Envelope bounds from Coulomb and oscillator tangents

(a) A particle in four dimensions has H = −∇² + V with V = r^(3/2)/2 − 2/r (ħ²/2m = 1). E(n, ℓ) is the level with n radial nodes and angular momentum ℓ. Enclose E(0, 1), E(0, 8) and E(1, 2).
(b) As in (a), with V = 2r^(3/2) − 2/r.
(c) As in (a), with V = 4r^(3/2) − 2/r.

Bounds are rounded outwards (lower ones down, upper ones up). Percentage gaps come from the rounded numbers as printed.

(a) Here V′ = 3√r/4 + 2/r², and
  (r²V′)′ = 15r^(3/2)/8 ≥ 0
  (V′/r)′ = −3/(8r^(3/2)) − 6/r⁴ ≤ 0
So V is convex in −1/r and concave in r². It lies above each tangent A − Z/r, with levels A − Z²/(2n + 2ℓ + 3)², and below each tangent B + ω²r², with levels B + ω(4n + 2ℓ + 4).

E(0, 1). The best Coulomb contact solves r³V′ = 25/2, near r = 2.00. At r = 49/25, Z = r²V′ = 75421/12500 and A = V + rV′ = 343/100, so E ≥ 343/100 − (75421/62500)² > 1.97. For the oscillator r³V′ = 18 near 2.28. At r = 9/4, ω² = V′/(2r) = 985/2916 and B = V − rV′/2 = −175/192, so E ≤ −175/192 + 6√(985/2916) = √985/9 − 175/192 < 2.58.

E(0, 8). The best Coulomb contact solves r³V′ = 361/2, near r = 4.72. At r = 169/36, Z = r²V′ = 392029/10368 and A = V + rV′ = 10985/864, so E ≥ 10985/864 − (392029/196992)² > 8.75. For the oscillator r³V′ = 200 near 4.86. At r = 81/16, ω² = V′/(2r) = 185339/1062882 and B = V − rV′/2 = 11491/13824, so E ≤ 11491/13824 + 20√(185339/1062882) < 9.19.

E(1, 2). The best Coulomb contact solves r³V′ = 81/2, near r = 2.99. At r = 25/9, Z = r²V′ = 3773/324 and A = V + rV′ = 625/108, so E ≥ 625/108 − (3773/2916)² > 4.11. For the oscillator r³V′ = 72 near 3.58. At r = 81/25, ω² = V′/(2r) = 1010735/4251528 and B = V − rV′/2 = −5317/27000, so E ≤ −5317/27000 + 12√(1010735/4251528) < 5.66.

The bounds, and their gap as a share of the state's kinetic energy, are
level | lower | upper | numerical (uncertified) | kinetic energy (uncertified) | gap
E(0, 1) | 1.97 | 2.58 | 2.375 | 1.76 | 35%
E(0, 8) | 8.75 | 9.19 | 9.111 | 4.21 | 10%
E(1, 2) | 4.11 | 5.66 | 5.334 | 2.80 | 55%

(b) Here V′ = 3√r + 2/r², and
  (r²V′)′ = 15r^(3/2)/2 ≥ 0
  (V′/r)′ = −3/(2r^(3/2)) − 6/r⁴ ≤ 0
So V is convex in −1/r and concave in r².

E(0, 1). The best Coulomb contact solves r³V′ = 25/2, near r = 1.40. At r = 36/25, Z = r²V′ = 29578/3125 and A = V + rV′ = 216/25, so E ≥ 216/25 − (29578/15625)² > 5.05. For the oscillator r³V′ = 18 near 1.58. At r = 25/16, ω² = V′/(2r) = 22846/15625 and B = V − rV′/2 = −3019/3200, so E ≤ −3019/3200 + 6√(22846/15625) < 6.32.

E(0, 8). The best Coulomb contact solves r³V′ = 361/2, near r = 3.19. At r = 81/25, Z = r²V′ = 183397/3125 and A = V + rV′ = 729/25, so E ≥ 729/25 − (183397/59375)² > 19.61. For the oscillator r³V′ = 200 near 3.29. At r = 81/25, ω² = V′/(2r) = 916985/1062882 and B = V − rV′/2 = 13433/6750, so E ≤ 13433/6750 + 20√(916985/1062882) < 20.57.

E(1, 2). The best Coulomb contact solves r³V′ = 81/2, near r = 2.04. At r = 49/25, Z = r²V′ = 56671/3125 and A = V + rV′ = 343/25, so E ≥ 343/25 − (56671/28125)² > 9.65. For the oscillator r³V′ = 72 near 2.43. At r = 9/4, ω² = V′/(2r) = 793/729 and B = V − rV′/2 = 17/48, so E ≤ 17/48 + 12√(793/729) = 17/48 + 4√793/9 < 12.87.

The bounds, and their gap as a share of the state's kinetic energy, are
level | lower | upper | numerical (uncertified) | kinetic energy (uncertified) | gap
E(0, 1) | 5.05 | 6.32 | 5.981 | 3.62 | 35%
E(0, 8) | 19.61 | 20.57 | 20.426 | 9.21 | 10%
E(1, 2) | 9.65 | 12.87 | 12.294 | 6.02 | 53%

(c) Here V′ = 6√r + 2/r², and
  (r²V′)′ = 15r^(3/2) ≥ 0
  (V′/r)′ = −3/r^(3/2) − 6/r⁴ ≤ 0
So V is convex in −1/r and concave in r².

E(0, 1). The best Coulomb contact solves r³V′ = 25/2, near r = 1.16. At r = 121/100, Z = r²V′ = 583153/50000 and A = V + rV′ = 1331/100, so E ≥ 1331/100 − (583153/250000)² > 7.86. For the oscillator r³V′ = 18 near 1.31. At r = 49/36, ω² = V′/(2r) = 349182/117649 and B = V − rV′/2 = −6521/10584, so E ≤ −6521/10584 + 6√(349182/117649) < 9.73.

E(0, 8). The best Coulomb contact solves r³V′ = 361/2, near r = 2.62. At r = 64/25, Z = r²V′ = 202858/3125 and A = V + rV′ = 1024/25, so E ≥ 1024/25 − (202858/59375)² > 29.28. For the oscillator r³V′ = 200 near 2.70. At r = 25/9, ω² = V′/(2r) = 28854/15625 and B = V − rV′/2 = 2396/675, so E ≤ 2396/675 + 20√(28854/15625) < 30.73.

E(1, 2). The best Coulomb contact solves r³V′ = 81/2, near r = 1.68. At r = 16/9, Z = r²V′ = 2210/81 and A = V + rV′ = 640/27, so E ≥ 640/27 − (2210/729)² > 14.51. For the oscillator r³V′ = 72 near 2.00. At r = 49/25, ω² = V′/(2r) = 267730/117649 and B = V − rV′/2 = 7432/6125, so E ≤ 7432/6125 + 12√(267730/117649) < 19.32.

The bounds, and their gap as a share of the state's kinetic energy, are
level | lower | upper | numerical (uncertified) | kinetic energy (uncertified) | gap
E(0, 1) | 7.86 | 9.73 | 9.281 | 5.25 | 36%
E(0, 8) | 29.28 | 30.73 | 30.522 | 13.6 | 11%
E(1, 2) | 14.51 | 19.32 | 18.549 | 8.86 | 54%